Quantum bond vibrations in a C₁₈H₁₂ skeleton with one four-membered ring, one six-membered ring, one seven-membered ring and one eight-membered ring

In a Su–Schrieffer–Heeger model without Coulomb terms, 18 π electrons in all, each of spin ½, move on 18 carbon atoms, bonded along 1–2–3–4–5–6–7–8–9–10–11–12–13–1, 4–11, 5–18–17–16–15–14–7, 6–9. The one-electron matrix h has −t on each of the 21 bonds, and each t is the coordinate of its own untruncated oscillator, with the potential (t − 1)²/κ and the quantum ω. In units of an unstrained bond's hopping, κ = 0.5 and ω = 0.05. Enclose the ground energy E, counted from the free oscillators' zero-point energy.

Bounds are rounded outwards (lower ones down, upper ones up), and both terms of a bond's energy are rounded so as to lower it. The tables' gaps come from the printed numbers.

At t = 1, det(x + h) = x¹⁸ − 21x¹⁶ + 178x¹⁴ − 790x¹² − 2x¹¹ + 1982x¹⁰ + 24x⁹ − 2815x⁸ − 98x⁷ + 2126x⁶ + 164x⁵ − 722x⁴ − 100x³ + 68x² + 8x − 1. The occupied Hückel levels are −2.551, −2.077, −1.789, −1.608, −1.432, −1.172, −0.956, −0.326, −0.080, which before rounding give −23.985. A Lewis structure that doubles 1–2, 3–4, 5–18, 6–9, 7–8, 10–11, 12–13, 14–15, 16–17, at t = 1.5, gives E ≤ −9·2.5 = −22.5.

At any geometry the electrons' energy is at least −tr|X|, with X = h − μ, and tr|X| ≤ tr(A + XA⁻¹X)/2 for every matrix A > 0. That is quadratic in the t's, so H lies above a set of softened harmonic oscillators. For μ = 0 and a diagonal A, each atom adds −A/2. A bond gains −ct², with c the mean of 1/A on its two atoms, and its ground energy is −c/(1 − κc) + (ω/2)(√(1 − κc) − 1).
A = 2, as in McClelland's bound, gives E ≥ −18·1 − 21(0.6667 + 0.0034) = −32.0721. Better, take A = 1.9 on the twelve atoms with two bonds and 2.3 on the six atoms with three bonds:
eight bonds of type 2–2: c = 10/19, 1 − κc = 14/19, energy −0.7143 − 0.0036
eight bonds of type 2–3: c = 210/437, 1 − κc = 332/437, energy −0.6326 − 0.0033
five bonds of type 3–3: c = 10/23, 1 − κc = 18/23, energy −0.5556 − 0.0029
So E ≥ −(12·1.9 + 6·2.3)/2 − 8·0.7179 − 8·0.6359 − 5·0.5585 = −31.9229.

From above, relaxing the bonds to t = 1 + κp, with p the bond order, moves the levels to −3.22, −2.66, −2.32, −2.11, −1.86, −1.55, −1.22, −0.53, −0.14, at an elastic cost of 3.629. From the unrounded levels, that determinant gives E ≤ −27.584, and mixing in states with one phonon and one electron–hole pair gives E ≤ −27.616 (40 ms). The unrounded levels' HOMO–LUMO gap goes from 0.295 to 0.541. The tables give upper minus lower bound relative to the upper bound's gain over Hückel, here 3.631. The choice A = |X|, with μ at the Fermi level, makes the inequality exact at one geometry. At the relaxed one its diagonal is 1.66, 1.70, 1.63, 1.94, 2.00, 1.77, 1.91, 1.42, 1.95, 1.62, 2.00, 1.62, 1.71, 1.62, 1.70, 1.64, 1.71, 1.61. The first two rows are worked above, and each later bound is a separate certificate with a full matrix A.
A | E ≥ | gap
a number | −32.0721 | 123%
by number of bonds | −31.9229 | 119%
|X| with every t ≈ 1.29 | no bound: the oscillators are unstable | undefined
|X| at the relaxed geometry | −27.755 | 3.8%
optimized (60 ms) | −27.747 | 3.6%

At the relaxed geometry the comparison potential touches the true one and is convex, so for classical nuclei that geometry is the global minimum (to 10⁻⁶ in energy). The optimized A leaves frequencies of 0.44 to 0.89 times ω. Against the determinant it loses 0.163, 3.5% of that in the potential's minimum and 96.5% in zero-point energy, while the phonon admixture gains 0.032. Uncertified:
bonds | Hückel p | relaxed t | mean t in the lower bound
1–2 | 0.68 | 1.36 | 1.35
1–13 | 0.59 | 1.27 | 1.28
2–3 | 0.61 | 1.28 | 1.29
3–4 | 0.64 | 1.34 | 1.33
4–5 | 0.44 | 1.21 | 1.21
4–11 | 0.46 | 1.22 | 1.22
5–6 | 0.66 | 1.35 | 1.34
5–18 | 0.48 | 1.23 | 1.23
6–7 | 0.21 | 1.07 | 1.09
6–9 | 0.53 | 1.27 | 1.26
7–8 | 0.66 | 1.33 | 1.33
7–14 | 0.63 | 1.33 | 1.32
8–9 | 0.41 | 1.22 | 1.21
9–10 | 0.60 | 1.29 | 1.30
10–11 | 0.60 | 1.32 | 1.31
11–12 | 0.52 | 1.24 | 1.25
12–13 | 0.71 | 1.37 | 1.37
14–15 | 0.59 | 1.29 | 1.29
15–16 | 0.68 | 1.35 | 1.35
16–17 | 0.56 | 1.26 | 1.27
17–18 | 0.72 | 1.38 | 1.37

one change | range of relaxed t | E ≥, relaxed A | E ≥, optimized A | E ≤ | gap
ω = 0.03 | as above | −27.687 | −27.683 | −27.604 | 2.2%
ω = 0.3 | as above | −28.605 | −28.446 | −27.749 | 19%
ω = 0.5 | as above | −29.285 | −28.935 | −27.832 | 29%
ω = 1 | as above | −30.984 | −30.025 | −27.993 | 51%
κ = 0.1 | 1.02 to 1.07 | −24.740 | −24.740 | −24.708 | 4.4%
κ = 0.2 | 1.04 to 1.15 | −25.494 | −25.492 | −25.433 | 4.1%
κ = 0.3 | 1.05 to 1.22 | −26.247 | −26.243 | −26.159 | 3.9%
κ = 1.2 | 1.13 to 2.02 | unstable | −33.110 | −32.809 | 3.4%
κ = 1.5 | 1.19 to 2.34 | unstable | −35.505 | −35.129 | 3.4%